Stretching zero-point energy of 2(5H)-furanone

Consider the 4 bonds to hydrogen of 2(5H)-furanone (SMILES O=C1C=CCO1), leaving out all other motion: 1 is C–H (1.089 Å, a = 1.9 Å⁻¹); 2 is C–H (1.092 Å, a = 1.9 Å⁻¹); 3 and 4 are C–H (1.106 Å, a = 1.96 Å⁻¹). With Δrᵢ a bond's extension and aᵢ its Morse parameter, let xᵢ = aᵢΔrᵢ ∈ ℝ, pᵢ = −i∂/∂xᵢ and yᵢ = 1 − exp(−xᵢ). Wilson's kinetic matrix and B3LYP/def2-SVP force constants, rounded and without couplings under 0.4%, give symmetric matrices g and f. In cm⁻¹, H = p·gp + y·fy, with

p·gp = 65.5(p₁² + p₂²) + 69.7(p₃² + p₄²) − 3.2p₃p₄,
y·fy = 40400y₁² + 39700y₂² + 33600(y₃² + y₄²) + 790y₃y₄.

Bound its lowest eigenvalue E. All claims are about this model, not about experiment.

Bounds, including any figure marked "at least", are rounded outwards (lower ones down, upper ones up); within lower bounds, ε and d·η/2 are rounded up, and the bonds' energies down. The percentages below come from the printed numbers.

Uncoupled, each bond would be a Morse oscillator with energy √(gᵢᵢfᵢᵢ) − gᵢᵢ/4, in all 1610.33948 + 1596.18508 + 2·1512.90830 = 6232.34116. Since |2gᵢⱼpᵢpⱼ| ≤ ε(gᵢᵢpᵢ² + gⱼⱼpⱼ²) for ε = |gᵢⱼ|/√(gᵢᵢgⱼⱼ), and likewise for f, paying for the cross terms leaves the shares (1, 1, 0.977, 0.977) of the gᵢᵢ and (1, 1, 0.988, 0.988) of the fᵢᵢ. So E ≥ 1610.33 + 1596.18 + 2·1486.5 = 6179.51, and with one quantum in bond 3 the next level is at least 9050.37.

Completing a square with any vector field F(x) gives p·gp ≥ div F − F·g⁻¹F. Take F = N(y − η) for a matrix N with diagonal d, so that div F = Σdᵢ(1 − yᵢ), and put η = f⁻¹d/2. What remains is a quadratic form, and

E ≥ tr N − d·η/2 whenever f − Nᵀg⁻¹N ⪰ 0.

For N = diag(1626.7, 1612.5, 1521.5, 1521.5) that matrix has the pivots 0.719, 2.96, 369, 2.85, and E ≥ 6282.2 − 66.80. The choice N = √(gf) makes the matrix vanish. Its trace is half the sum of the harmonic frequencies 3043.1, 3077.3, 3225.1, 3253.4, which before their rounding is at least 6299.4801. It has d = (1626.71, 1612.56, 1530.10, 1530.10) and η = (0.0201, 0.0203, 0.0225, 0.0225), whose unrounded values give d·η/2 ≤ 67.1847. A rounded version that passes the test exactly is N = [1626.71, 0, 0, 0; 0, 1612.56, 0, 0; 0, 0, 1530.1, −8.57; 0, 0, −8.57, 1530.1], which gives 6232.285.

From above, take the product of exp(−bᵢ(1 − mᵢ)xᵢ + bᵢyᵢ), with b = (24.84, 24.62, 21.96, 21.96) and means ⟨y⟩ = m = (0.0201, 0.0203, 0.0225, 0.0225). Its energy is 3083.269 (kinetic) + 3082.376 (variances) + 67.102 (m·fm). Ritz's method multiplies it by polynomials in y. Each distance below is to the best opposite bound, 6232.298968 or 6232.298969, relative to the anharmonic correction 67.1847.

method | bound | distance | time
N diagonal | ≥ 6215.40 | 25% | 20 ms
N on bonds that meet (6 entries) | ≥ 6232.2954 | 0.0053% | 20 ms
N full (16 entries) | ≥ 6232.2954 | 0.0053% | 2 ms
degree 0 (1 function) | ≤ 6232.75 | 0.67% | 20 ms
degree 2 (15 functions) | ≤ 6232.3059 | 0.010% | 20 ms
degree 4 (70 functions) | ≤ 6232.298976 | 1.2×10⁻⁵% | 30 ms
degree 6 (210 functions) | ≤ 6232.298969 | 1.5×10⁻⁶% | 40 ms

Temple's inequality, with the variance 0.0006019 at degree 6 and the next level's bound 9050.37, gives E ≥ 6232.298968. That beats the full N. So 6232.298968 ≤ E ≤ 6232.298969 for 2(5H)-furanone, and the uncoupled value is too high by at least 0.042.

Forcing some entries of N to zero, and maximizing its trace again, shows what the 4 kinds of pair with the largest |NᵢⱼNⱼᵢ| are worth; the loss is the fall in the lower bound. Couplings are relative to the geometric mean of the diagonal, and the correlation of the y's is the Ritz state's.

pairs | bonds | in g | in f | correlation | loss
(3,4) | C–H, C–H | −0.023 | 0.012 | −0.017 | 17
(1,2) | C–H, C–H | 0 | 0 | 0.000 | <0.3
(1,3) (1,4) | C–H, C–H | 0 | 0 | 0.000 | <0.3
(2,3) (2,4) | C–H, C–H | 0 | 0 | 0.000 | <0.3

For other masses, recalculate the full N, and the Ritz value at degree 6 with b and m adapted to the new g. A deuteron on bond 1 makes g₁₁ = 35.33 and 5807.8334 ≤ E ≤ 5807.8370. A deuteron on bond 2 makes g₂₂ = 35.33 and 5811.5924 ≤ E ≤ 5811.5960. A deuteron on bond 3 makes g₃₃ = 37.6 and 5833.7348 ≤ E ≤ 5833.7388. In this model deuterium therefore prefers bond 1 (C–H), by at least 3.7 cm⁻¹.

Gaps and ratios use the printed bounds unless stated. Intermediate decimals and uncertified values are each rounded from full precision. The final lower bound is from Temple's inequality. The rounded N that is printed proves less.